A ground-state mean from energy bounds: the Ising model in a tilted field on an infinite chain of linked triangles

Each site has a spin ½ with Pauli matrices X, Y, Z, and a string is a product of these. H is the sum of h over all shifts of the site numbers by multiples of 3. Its ground-state energy is e₀ for each copy of h. Enclose ⟨O⟩ in any ground state that those shifts leave unchanged, for
  (a) h = −Z₁Z₂ − Z₁Z₃ − Z₂Z₃ − 2Z₃Z₄ − 3X₁ − 3X₂ − X₃ − 2Z₁ − 2Z₂ − 2Z₃
    O = Z₁Z₂ + Z₁Z₃ + Z₂Z₃ + Z₃Z₄
  (b) h = −Z₁Z₂ − Z₁Z₃ − Z₂Z₃ − Z₃Z₄ − 3X₁ − 3X₂ − 3X₃ − 2Z₁ − 2Z₂ − 2Z₃
    O = X₁ + X₂ + X₃
  (c) h = −3Z₁Z₂ − 3Z₁Z₃ − 3Z₂Z₃ − 3Z₃Z₄ − 2X₁ − 2X₂ − 2X₃ − Z₁ − Z₂ − Z₃
    O = Z₁Z₂ + Z₁Z₃ + Z₂Z₃ + Z₃Z₄

Bounds are rounded outwards (lower ones down, upper ones up). Percentages come from the rounded numbers as printed.

(a) For an upper bound, take these blocks side by side (unnormalized, with Z = 1 on ↑), repeated every three sites:
  4|↑⟩ + |↓⟩ on site 1, with ⟨X₁⟩ = 8/17, ⟨Z₁⟩ = 15/17
  3|↑⟩ + |↓⟩ on site 2, with ⟨X₂⟩ = 3/5, ⟨Z₂⟩ = 4/5
  7|↑⟩ + |↓⟩ on site 3, with ⟨X₃⟩ = 7/25, ⟨Z₃⟩ = 24/25
A term's mean is the product of its parts' means in the blocks. This gives ⟨h⟩ = −(15/17)·(4/5) − (15/17)·(24/25) − (4/5)·(24/25) − 2·(24/25)·(15/17) − 3·(8/17) − 3·(3/5) − 7/25 − 2·(15/17) − 2·(4/5) − 2·(24/25) ≤ −12.7915.

From here on, consider only states that H's shifts leave unchanged, so that a string and its shifts have the same mean. If K = h + λO has ⟨K⟩ ≥ L in every such state, then in a ground state λ⟨O⟩ is at least L minus the trial energy.

For λ = 1, K = −Z₃Z₄ − 3X₁ − 3X₂ − X₃ − 2Z₁ − 2Z₂ − 2Z₃. On any set of mutually anticommuting strings P, Σ⟨P⟩² ≤ 1, because the operator Σ⟨P⟩P has the mean Σ⟨P⟩² and squares to that same number. These inequalities can be added with weights. The weighted sets
  4 × {X₁, Z₁}
  5 × {X₂, Z₂}
  3 × {X₃, Z₃}
  2 × {Z₃Z₄, X₄}
add up to 2⟨Z₃Z₄⟩² + 6⟨X₁⟩² + 5⟨X₂⟩² + 3⟨X₃⟩² + 4⟨Z₁⟩² + 5⟨Z₂⟩² + 3⟨Z₃⟩² ≤ 14. By Cauchy–Schwarz, with each squared coupling divided by its coefficient in that sum,
  ⟨K⟩² ≤ 14·(1/2 + 9/6 + 9/5 + 1/3 + 4/4 + 4/5 + 4/3) = 1526/15,
so ⟨O⟩ ≥ (−√(1526/15) + 12.7915) ≥ 2.705.

For λ = −2, K = −3Z₁Z₂ − 3Z₁Z₃ − 3Z₂Z₃ − 4Z₃Z₄ − 3X₁ − 3X₂ − X₃ − 2Z₁ − 2Z₂ − 2Z₃. The weighted sets
  2 × {X₁, Z₁}
  2 × {X₂, Z₂}
  3 × {Z₁Z₂, X₂}
  2 × {X₃, Z₃}
  3 × {Z₁Z₃, X₁}
  3 × {Z₂Z₃, X₂}
  1 × {Z₃Z₄, X₃}
  3 × {Z₃Z₄, X₄}
add up to 3⟨Z₁Z₂⟩² + 3⟨Z₁Z₃⟩² + 3⟨Z₂Z₃⟩² + 4⟨Z₃Z₄⟩² + 8⟨X₁⟩² + 8⟨X₂⟩² + 3⟨X₃⟩² + 2⟨Z₁⟩² + 2⟨Z₂⟩² + 2⟨Z₃⟩² ≤ 19. By Cauchy–Schwarz,
  ⟨K⟩² ≤ 19·(9/3 + 9/3 + 9/3 + 16/4 + 9/8 + 9/8 + 1/3 + 4/2 + 4/2 + 4/2) = 4921/12,
so ⟨O⟩ ≤ (√(4921/12) − 12.7915)/2 ≤ 3.730.

Hence 2.705 ≤ ⟨O⟩ ≤ 3.730, which is 13% of [−4, 4]. Numerically (uncertified, on a ring of 12 sites) ⟨O⟩ ≈ 3.220.

(b) For an upper bound, take these blocks side by side, repeated every three sites:
  3|↑⟩ + |↓⟩ on site 1, with ⟨X₁⟩ = 3/5, ⟨Z₁⟩ = 4/5
  3|↑⟩ + |↓⟩ on site 2, with ⟨X₂⟩ = 3/5, ⟨Z₂⟩ = 4/5
  3|↑⟩ + |↓⟩ on site 3, with ⟨X₃⟩ = 3/5, ⟨Z₃⟩ = 4/5
This gives ⟨h⟩ = −(4/5)·(4/5) − (4/5)·(4/5) − (4/5)·(4/5) − (4/5)·(4/5) − 3·(3/5) − 3·(3/5) − 3·(3/5) − 2·(4/5) − 2·(4/5) − 2·(4/5) = −12.76.

For λ = 3/2, K = −Z₁Z₂ − Z₁Z₃ − Z₂Z₃ − Z₃Z₄ − (3/2)X₁ − (3/2)X₂ − (3/2)X₃ − 2Z₁ − 2Z₂ − 2Z₃. The weighted sets
  2 × {X₁, Z₁}
  2 × {X₂, Z₂}
  1 × {Z₁Z₂, X₁}
  2 × {X₃, Z₃}
  1 × {Z₁Z₃, X₁}
  1 × {Z₂Z₃, X₂}
  1 × {Z₃Z₄, X₃}
add up to ⟨Z₁Z₂⟩² + ⟨Z₁Z₃⟩² + ⟨Z₂Z₃⟩² + ⟨Z₃Z₄⟩² + 4⟨X₁⟩² + 3⟨X₂⟩² + 3⟨X₃⟩² + 2⟨Z₁⟩² + 2⟨Z₂⟩² + 2⟨Z₃⟩² ≤ 10. By Cauchy–Schwarz,
  ⟨K⟩² ≤ 10·(1 + 1 + 1 + 1 + (9/4)/4 + (9/4)/3 + (9/4)/3 + 4/2 + 4/2 + 4/2) = 965/8,
so ⟨O⟩ ≥ (−√(965/8) + 12.76)/(3/2) ≥ 1.184.

For λ = −3, K = −Z₁Z₂ − Z₁Z₃ − Z₂Z₃ − Z₃Z₄ − 6X₁ − 6X₂ − 6X₃ − 2Z₁ − 2Z₂ − 2Z₃. The weighted sets
  6 × {X₁, Z₁}
  6 × {X₂, Z₂}
  2 × {Z₁Z₂, X₁}
  1 × {Z₁Z₂, X₂}
  6 × {X₃, Z₃}
  2 × {Z₁Z₃, X₁}
  1 × {Z₁Z₃, X₃}
  3 × {Z₂Z₃, X₂}
  3 × {Z₃Z₄, X₃}
add up to 3⟨Z₁Z₂⟩² + 3⟨Z₁Z₃⟩² + 3⟨Z₂Z₃⟩² + 3⟨Z₃Z₄⟩² + 10⟨X₁⟩² + 10⟨X₂⟩² + 10⟨X₃⟩² + 6⟨Z₁⟩² + 6⟨Z₂⟩² + 6⟨Z₃⟩² ≤ 30. By Cauchy–Schwarz,
  ⟨K⟩² ≤ 30·(1/3 + 1/3 + 1/3 + 1/3 + 36/10 + 36/10 + 36/10 + 4/6 + 4/6 + 4/6) = 424,
so ⟨O⟩ ≤ (√424 − 12.76)/3 ≤ 2.611.

Hence 1.184 ≤ ⟨O⟩ ≤ 2.611, which is 24% of [−3, 3]. Numerically ⟨O⟩ ≈ 1.783.

(c) For an upper bound, take these blocks side by side, repeated every three sites:
  7|↑↑⟩ + |↑↓⟩ + |↓↑⟩ on sites 1 and 2, with ⟨X₁⟩ = ⟨X₂⟩ = 14/51, ⟨Z₁⟩ = ⟨Z₂⟩ = 49/51, ⟨Z₁Z₂⟩ = 47/51
  7|↑⟩ + |↓⟩ on site 3, with ⟨X₃⟩ = 7/25, ⟨Z₃⟩ = 24/25
This gives ⟨h⟩ = −3·(47/51) − 3·(49/51)·(24/25) − 3·(49/51)·(24/25) − 3·(24/25)·(49/51) − 2·(14/51) − 2·(14/51) − 2·(7/25) − 49/51 − 49/51 − 24/25 ≤ −15.6054.

For λ = 2, K = −Z₁Z₂ − Z₁Z₃ − Z₂Z₃ − Z₃Z₄ − 2X₁ − 2X₂ − 2X₃ − Z₁ − Z₂ − Z₃. The weighted sets
  3 × {X₁, Z₁}
  3 × {X₂, Z₂}
  2 × {Z₁Z₂, X₁}
  1 × {Z₁Z₂, X₂}
  3 × {X₃, Z₃}
  2 × {Z₁Z₃, X₁}
  1 × {Z₁Z₃, X₃}
  3 × {Z₂Z₃, X₂}
  3 × {Z₃Z₄, X₃}
add up to 3⟨Z₁Z₂⟩² + 3⟨Z₁Z₃⟩² + 3⟨Z₂Z₃⟩² + 3⟨Z₃Z₄⟩² + 7⟨X₁⟩² + 7⟨X₂⟩² + 7⟨X₃⟩² + 3⟨Z₁⟩² + 3⟨Z₂⟩² + 3⟨Z₃⟩² ≤ 21. By Cauchy–Schwarz,
  ⟨K⟩² ≤ 21·(1/3 + 1/3 + 1/3 + 1/3 + 4/7 + 4/7 + 4/7 + 1/3 + 1/3 + 1/3) = 85,
so ⟨O⟩ ≥ (−√85 + 15.6054)/2 ≥ 3.192.

For λ = −4, K = −7Z₁Z₂ − 7Z₁Z₃ − 7Z₂Z₃ − 7Z₃Z₄ − 2X₁ − 2X₂ − 2X₃ − Z₁ − Z₂ − Z₃. The weighted sets
  1 × {X₁, Z₁}
  1 × {X₂, Z₂}
  5 × {Z₁Z₂, X₁}
  2 × {Z₁Z₂, X₂}
  1 × {X₃, Z₃}
  5 × {Z₁Z₃, X₁}
  2 × {Z₁Z₃, X₃}
  7 × {Z₂Z₃, X₂}
  7 × {Z₃Z₄, X₃}
add up to 7⟨Z₁Z₂⟩² + 7⟨Z₁Z₃⟩² + 7⟨Z₂Z₃⟩² + 7⟨Z₃Z₄⟩² + 11⟨X₁⟩² + 10⟨X₂⟩² + 10⟨X₃⟩² + ⟨Z₁⟩² + ⟨Z₂⟩² + ⟨Z₃⟩² ≤ 31. By Cauchy–Schwarz,
  ⟨K⟩² ≤ 31·(49/7 + 49/7 + 49/7 + 49/7 + 4/11 + 4/10 + 4/10 + 1 + 1 + 1) = 54839/55,
so ⟨O⟩ ≤ (√(54839/55) − 15.6054)/4 ≤ 3.993.

Hence 3.192 ≤ ⟨O⟩ ≤ 3.993, which is 10% of [−4, 4]. Numerically ⟨O⟩ ≈ 3.798.